Quantum Max Cut on a graph with 11 vertices and 19 edges, with weights

On 11 qubits, hᵢⱼ = (1 − SWAPᵢⱼ)/2 projects on a singlet. Bound the top eigenvalue λ of Σ w hᵢⱼ over the 19 edges:
w = 2 on 1–9, 3–4, 3–11, 6–7, 6–11, 9–11, 10–11
w = 1 on 1–2, 2–3, 2–11, 3–10, 4–5, 5–6, 5–11, 6–10, 7–8, 8–9, 8–11, 9–10

Bounds are rounded outwards (lower ones down, upper ones up). Percentages come from the printed bounds, and the share of λ that the matching achieves is rounded down.

Any state's score bounds λ from below. A maximum cut, {1,4,7,10,11} | {2,3,5,6,8,9}, misses 2–3, 5–6, 8–9, 10–11, and scores 21/2 as a product state. Singlets on the matching 1–9, 3–4, 6–7, 10–11 leave 1/4 on the other edges, and score 8 + 18/4 = 12.5.

From above, a star of d edges has Σh ≤ (d+1)/2, so the positive parts of 2⟨h⟩ − 1 form a fractional matching. Its dual, yᵢ + yⱼ ≥ w with y = 1 on {1,3,4,6,7,9,10,11} (0 elsewhere), gives λ ≤ (26 + 8)/2 = 17.

Squares of Hermitian operators are nonnegative, and expand by h² = h and {hᵢⱼ, hᵢₖ} = (hᵢⱼ + hᵢₖ − hⱼₖ)/2. Images are under the 3 symmetries generated by (1 4 7)(2 5 8)(3 6 9).
  (8 − 5h₁,₂ − 6h₁,₉)² = 64 − 40h₁,₂ − 45h₁,₉ − 15h₂,₉, weight 8, 3 images
  (8 − 4(h₁,₉ + h₉,₁₁) − 3(h₈,₉ + h₉,₁₀))² = 64 − 28(h₁,₉ + h₉,₁₁) − 22.5(h₈,₉ + h₉,₁₀) − 6(h₁,₈ + h₁,₁₀ + h₈,₁₁ + h₁₀,₁₁) − 8h₁,₁₁ − 4.5h₈,₁₀, weight 10, 3 images
  (10 − 2(h₂,₁₁ + h₅,₁₁ + h₈,₁₁) − 3(h₃,₁₁ + h₆,₁₁ + h₉,₁₁) − 5h₁₀,₁₁)² ≤ 100 − 18(h₂,₁₁ + h₅,₁₁ + h₈,₁₁) − 25.5(h₃,₁₁ + h₆,₁₁ + h₉,₁₁) − 37.5h₁₀,₁₁ − 3(h₂,₃ + h₅,₆ + h₈,₉) − 7.5(h₃,₁₀ + h₆,₁₀ + h₉,₁₀) (non-edges dropped), weight 11
  (3 − 2(h₂,₃ + h₂,₁₁ + h₃,₁₁))² = 9 − 6(h₂,₃ + h₂,₁₁ + h₃,₁₁), weight 11, 3 images
  (3 − 2(h₃,₁₀ + h₃,₁₁ + h₁₀,₁₁))² = 9 − 6(h₃,₁₀ + h₃,₁₁ + h₁₀,₁₁), weight 3, 3 images
The weighted sum is ≥ 0, with constant 3×8×64 + 3×10×64 + 11×100 + 3×11×9 + 3×3×9 = 4934. Dropping non-edges, each coefficient of −h should reach 323w:
  1–2, 4–5, 7–8: 8×40 = 320, short by 3 each
  1–9, 3–4, 6–7: 8×45 + 10×28 = 640, short by 6 each
  2–3, 5–6, 8–9: 10×22.5 + 11×3 + 11×6 = 324
  2–11, 5–11, 8–11: 10×6 + 11×18 + 11×6 = 324
  3–10, 6–10, 9–10: 10×22.5 + 11×7.5 + 3×6 = 325.5
  3–11, 6–11, 9–11: 10×28 + 11×25.5 + 11×6 + 3×6 = 644.5, short by 1.5 each
  10–11: 3×10×6 + 11×37.5 + 3×3×6 = 646.5
Since h ≤ 1, λ ≤ (4934 + 31.5)/323 < 15.3731.

Diagonalization certifies 13.7515 ≤ λ ≤ 13.7516. Measured from the lower end, the stars are 24% off and these squares 12%. At level k of a hierarchy, a semidefinite program finds the best sum of squares of degree-k polynomials in Paulis or swaps:
  Pauli level 1 (19 moments): λ ≤ 18.5515, 35% off
  swap level 1 (349 moments, 0.1 s): λ ≤ 14.1744, 3.1% off
  Pauli level 2 (349 moments, 0.3 s): λ ≤ 13.9569, 1.5% off
  swap level 1 plus products of two edges (1497 moments, 4 s): λ ≤ 13.7648, 0.097% off

Uncertified ⟨h⟩ at swap level 1 (in brackets, one of several top eigenstates, symmetrized), for one edge of each symmetry class: 0.64 (0.57) on 1–2, 0.77 (0.84) on 1–9, 0.49 (0.46) on 2–3, 0.41 (0.37) on 2–11, 0.35 (0.24) on 3–10, 0.47 (0.39) on 3–11, 0.54 (0.70) on 10–11.

Total spin 11/2 scores 0. For each lower total spin S, the top eigenvalue, and its bound from swap level 1 with ⟨hS²⟩ = S(S+1)⟨h⟩ imposed:
  S = 9/2, irrep [10,1], dimension 11 − 1 = 10: x/2 ≈ 6.563, where x⁴ − 28x³ + 264x² − 1004x + 1331 = 0; bound 6.564
  S = 7/2, irrep [9,2], dimension 55 − 11 = 44: 9.346; bound 9.636
  S = 5/2, irrep [8,3], dimension 165 − 55 = 110: 12.020; bound 12.443
  S = 3/2, irrep [7,4], dimension 330 − 165 = 165: 13.690; bound 13.949
  S = 1/2, irrep [6,5], dimension 462 − 330 = 132: 13.752; bound 14.166
Only S = 1/2 and 3/2 have bounds reaching λ.

By the printed squares alone, the matching achieves 12.5/15.3731 ≥ 81.3% of λ.